Casimir bounds for a Heisenberg magnet in a field on an infinite decorated chain of three sites per cell

Site i has spin sᵢ and spin vector Sᵢ (ħ = 1). H is the sum of h over all shifts of the site numbers by multiples of 3. Enclose the ground-state energy per cell, e₀, for
  h = S₁·S₂ + 2S₁·S₅ + S₂·S₃ + 2S₂·S₅ + 2S₂·S₆ + S₃·S₆ − 4(S₁ᶻ + S₂ᶻ + S₃ᶻ), with all spins 1/2

Bounds are rounded outwards (lower ones down, upper ones up). Percentages come from the rounded numbers as printed.

Giving each term its own lowest eigenvalue, e₀ ≥ −51/4. Larger blocks can do better, and the addition of angular momenta solves some of them. Translates of a term count as the same term.

If the spins of two groups of sites add up to p ≥ q, the scalar product of their spin vectors is at least −q(p + 1). Two groups of sites whose spins add up to p and q have, at total spin S, a scalar product of at least [S(S+1) − p(p+1) − q(q+1)]/2. When a block's field μ equals one of its allowed values of S, S(S+1)/2 − μS is least there. Allowing single bonds to take shares of the field, write h as the sum of the left sides in
  2(−S₁ᶻ) ≥ −1
  S₁·S₂ ≥ −(1/2)·(3/2) = −3/4
  2[S₁·S₅ − (S₁ + S₅)ᶻ] ≥ 2[(2 − 2·(3/4))/2 − 1] = −3/2
  2S₅·S₂ ≥ −2·(1/2)·(3/2) = −3/2
  S₂·S₃ − (S₂ + S₃)ᶻ ≥ (2 − 2·(3/4))/2 − 1 = −3/4
  S₂·S₆ ≥ −3/4
  S₂·S₆ − (S₂ + S₆)ᶻ ≥ −3/4
  S₆·S₃ − (S₃ + S₆)ᶻ ≥ −3/4
The shared terms add up: −2 − 2 = −4 for S₁ᶻ; −2 − 1 − 1 = −4 for S₂ᶻ; −1 − 1 − 1·2 = −4 for S₃ᶻ; 1 + 1 = 2 for S₂·S₆. So e₀ ≥ −31/4 = −7.75.

Allowing stars (a site with some of its neighbours), write h as the sum of the left sides in
  (3/7)[S₅·S₂ − (S₂ + S₅)ᶻ] ≥ (3/7)[(2 − 2·(3/4))/2 − 1] = −9/28
  (1/7)[S₂·S₃ − (S₂ + S₃)ᶻ] ≥ (1/7)[(2 − 2·(3/4))/2 − 1] = −3/28
  (1/7)[S₂·S₆ − (S₂ + S₆)ᶻ] ≥ −3/28
  S₆·S₃ − (S₃ + S₆)ᶻ ≥ −3/4
  (16/21)[S₅·(S₁ + S₄) − (3/2)(S₁ + S₄ + S₅)ᶻ] ≥ (16/21)[(15/4 − 3/4 − 2)/2 − 9/4] = −4/3
  (15/14)[S₅·(S₁ + S₉) − (3/2)(S₁ + S₅ + S₉)ᶻ] ≥ (15/14)[(15/4 − 3/4 − 2)/2 − 9/4] = −15/8
  (1/14)[S₂·(S₁ + S₃) − (3/2)(S₁ + S₂ + S₃)ᶻ] ≥ (1/14)[(15/4 − 3/4 − 2)/2 − 9/4] = −1/8
  (13/21)S₅·(S₂ + S₆ + S₈ + S₉) ≥ −(13/21)·(1/2)·3 = −13/14
  (1/6)S₅·(S₁ + S₂ + S₄ + S₆ + S₈ + S₉) ≥ −(1/6)·(1/2)·4 = −1/3
Here 3/7 + (13/21)·2 + (1/6)·2 = 2 for S₂·S₅; −(3/7)·2 − 1/7 − 1/7 − (16/21)·(3/2) − (15/14)·(3/2) − (1/14)·(3/2) = −4 for S₂ᶻ; 1/7 + 1/14 + 13/21 + 1/6 = 1 for S₂·S₃; −1/7 − 1/7 − 1·2 − (15/14)·(3/2) − (1/14)·(3/2) = −4 for S₃ᶻ; 1/7 + 15/14 + 13/21 + 1/6 = 2 for S₂·S₆; 16/21 + 15/14 + 1/6 = 2 for S₁·S₅; 16/21 + 1/14 + 1/6 = 1 for S₁·S₂; −(16/21)·3 − (15/14)·(3/2) − (1/14)·(3/2) = −4 for S₁ᶻ. So e₀ ≥ −247/42 ≥ −5.8810.

Over all pairs of a group with total spin S, Σ Sᵢ·Sⱼ = [S(S+1) − Σ sᵢ(sᵢ+1)]/2. Allowing fully connected groups, write h as the sum of the left sides in
  (1/8)(−S₁ᶻ) ≥ −1/16
  S₆·S₃ − (S₃ + S₆)ᶻ ≥ −3/4
  (1/6)[S₅·(S₁ + S₄) − (3/2)(S₁ + S₄ + S₅)ᶻ] ≥ (1/6)[(15/4 − 3/4 − 2)/2 − 9/4] = −7/24
  (1/8)[S₅·(S₁ + S₆) − (3/2)(S₁ + S₅ + S₆)ᶻ] ≥ (1/8)[(15/4 − 3/4 − 2)/2 − 9/4] = −7/32
  (7/8)[S₅·(S₁ + S₉) − (3/2)(S₁ + S₅ + S₉)ᶻ] ≥ (7/8)[(15/4 − 3/4 − 2)/2 − 9/4] = −49/32
  (13/48)S₅·(S₂ + S₈) ≥ −(13/48)·(1/2)·2 = −13/48
  (1/4)[S₅·(S₁ + S₄ + S₉) − 2(S₁ + S₄ + S₅ + S₉)ᶻ] ≥ (1/4)[(6 − 3/4 − 15/4)/2 − 4] = −13/16
  (7/12)[S₁·S₂ + S₁·S₅ + S₂·S₅ − (3/2)(S₁ + S₂ + S₅)ᶻ] ≥ (7/12)[(15/4 − 3·(3/4))/2 − 9/4] = −7/8
  (7/8)[S₂·S₅ + S₂·S₆ + S₅·S₆] ≥ (7/8)(3/4 − 3·(3/4))/2 = −21/32
Here −1/8 − (1/6)·3 − (1/8)·(3/2) − (7/8)·(3/2) − (1/4)·4 − (7/12)·(3/2) = −4 for S₁ᶻ; −1·2 − (1/8)·(3/2) − (7/8)·(3/2) − (1/4)·2 = −4 for S₃ᶻ; 1/6 + 1/8 + 7/8 + 1/4 + 7/12 = 2 for S₁·S₅; 1/6 + 1/4 + 7/12 = 1 for S₁·S₂; −(1/6)·(3/2) − (1/8)·(3/2) − (7/8)·(3/2) − (1/4)·2 − (7/12)·3 = −4 for S₂ᶻ; 1/8 + 7/8 = 1 for S₂·S₃; 7/8 + 1/4 + 7/8 = 2 for S₂·S₆; (13/48)·2 + 7/12 + 7/8 = 2 for S₂·S₅. So e₀ ≥ −175/32 ≥ −5.4688. Allowing bipartite blocks (two groups with every bond between them) gains nothing.

For an upper bound, take the state, repeated every six sites, with
  S₁ + S₂ + S₉ (spin 3/2) and S₅ coupled to spin 1 up, with scalar product −5/4 and ⟨S₁ᶻ⟩ = ⟨S₂ᶻ⟩ = ⟨S₉ᶻ⟩ = 5/12, ⟨S₅ᶻ⟩ = −1/4
  S₄ᶻ = S₆ᶻ = 1/2
In a group of sites at its largest spin p, Sᵢ acts as sᵢ/p times the group's spin, and an inner bond gives sᵢsⱼ. The moments follow from a rule: if spins p and q are coupled to total spin S with Sᶻ = S, the first has the mean z component [S(S+1) + p(p+1) − q(q+1)]/(2S + 2). A bond between separate factors of the state gives ⟨Sᵢᶻ⟩⟨Sⱼᶻ⟩. Two cells give e₀ ≤ [1/4 + 2·(−5/12) + (5/12)·(5/12) + 2·(−5/12) + 2·(5/12)·(1/2) + (5/12)·(1/2) + (1/2)·(−1/4) + 2·(1/2)·(5/12) + (−1/4)·(1/2) + 2·(−1/4)·(5/12) + 2·(−5/12) + (1/2)·(5/12) − 4·2]/2 = −1337/288 ≤ −4.6423.

Hence −5.4688 ≤ e₀ ≤ −4.6423, a gap of 18% of the trial energy's depth below the spectrum's mean (at 0). A ring of 12 sites gives −4.888 (uncertified).